⁴³Ca in the f7/2–p3/2–p1/2–f5/2 shell model with a quadrupole force, spin 5/2

⁴³Ca is modelled as three neutrons outside an inert ⁴⁰Ca core, in the finite basis of the orbits 0f7/2, 1p3/2, 1p1/2 and 0f5/2 at ε = 0, 2.1, 4 and 6.5 MeV. They interact only through the force −0.06 MeV·(r₁r₂/b²)² P₂(cos θ₁₂) between distinct nucleons, for oscillator orbitals of length b. Bound E, the lowest of the 28 levels with spin I = 5/2.

Bounds are rounded outwards (lower ones down, upper ones up). Gaps come from the printed numbers.

Some diagonal elements of the interaction V, in MeV:
f7/2–f7/2, J = 0, 2, 4, 6: −0.289, −0.135, 0.096, 0.096
f7/2–p3/2, J = 2…5: −0.180, 0.089, 0.058, 0.135
f7/2–p1/2, J = 3, 4: 0, 0
p3/2–p3/2, J = 0, 2: −0.243, 0.146
p3/2–p1/2, J = 1, 2: 0.243, 0.049
p1/2–p1/2, J = 0: 0
Between J = 0 pairs in f7/2, p3/2, p1/2, f5/2, V ≈ [−0.289, −0.305, 0, −0.040; −0.305, −0.243, −0.344, −0.059; 0, −0.344, 0, −0.291; −0.040, −0.059, −0.291, −0.278].

Average over all determinants of (f7/2)³. Pair counts times means of the unrounded V are 3·0.041 for f7/2–f7/2. With Σε = 0, this centroid, taken without regard to spin, is 0.12.

H is the sum over 3 pairs of V + (ε₁ + ε₂)/2, whose lowest eigenvalues are at least −0.333 (J = 0), −0.171 (J = 2), 0.029 (J = 4) and 0.093 (J = 6). So E ≥ 3·(−0.333) ≥ −1.00. By Sasaki's bound one pair state holds at most (3 − 1)/2 = one pair, so filling the multiplets gives E ≥ 1·(−0.333) + 2·(−0.171) ≥ −0.68.

Minimizing ⟨H⟩ over two-body density matrices that obey necessary conditions gives a lower bound. Coupled to good angular momentum, the matrix has 94 entries, with ⟨I²⟩ = 35/4 (which fixes the spin only on average). D, Q and G require ⟨O†O⟩ ≥ 0 for O = aa, a†a† and a†a, and T1 and T2 require ⟨O†O + OO†⟩ ≥ 0 for a†a†a† and a†a†a, in blocks labelled by the rank of O. Where a row's optimum clearly violates a block not yet imposed, one is named.
conditions | blocks, largest size | E ≥ | gap | violated eigenvalue | time
D | 7, 8 | −0.44 | 87% | G(3): −0.21 | 20 ms
DQ | 14, 8 | −0.44 | 87% | G(3): −0.21 | 30 ms
DG | 15, 13 | −0.32 | 47% | T2(1/2): −0.12 | 70 ms
DQG | 22, 13 | −0.32 | 47% | T2(1/2): −0.12 | 70 ms
+T1 | 31, 28 | −0.32 | 47% | T2(1/2): −0.12 | 0.2 s
+T2 | 41, 89 | −0.29 | 37% | – | 2 s
From above, diagonalization (108 states, 10 ms) gives −0.18. So −0.29 ≤ E ≤ −0.18 MeV, with the lower bound from the +T2 row, whose own certificate isn't printed. Gaps to that upper bound are shares of 0.30 MeV, the trial state's gain below the centroid.

In the trial state, the DQG certificate's squares make up its gap of 0.14 MeV (G 82%, D 18%). Of its 8 G blocks, this matters most. Listed, from unrounded values, are the lowest eigenvalue at the DQ optimum, the MeV lost if the block is dropped, and its squares' value in the trial state.
block | eigenvalue | loss | value
(3) | −0.21 | 0.053 | 0.10

The orbits' occupations (uncertified), and the number of pairs in the fullest J = 0 state:
optimum | f7/2 | p3/2 | p1/2 | f5/2 | pairs
DQ | 2.96 | 0.04 | <0.001 | <0.001 | 1.68
DQG | 2.97 | 0.03 | <0.001 | 0.001 | 0.92
+T1 | 2.97 | 0.03 | <0.001 | 0.001 | 0.92
+T2 | 2.97 | 0.03 | <0.001 | <0.001 | 1.09
diagonalization | 2.98 | 0.02 | <0.001 | 0.001 | <0.001

With ⟨H⟩ ≤ −0.18 added, the last rung proves that the lowest state has, on average, 2.83 to 3.00 nucleons in f7/2, 0.00 to 0.17 in p3/2, 0.00 to 0.03 in p1/2 and 0.00 to 0.03 in f5/2.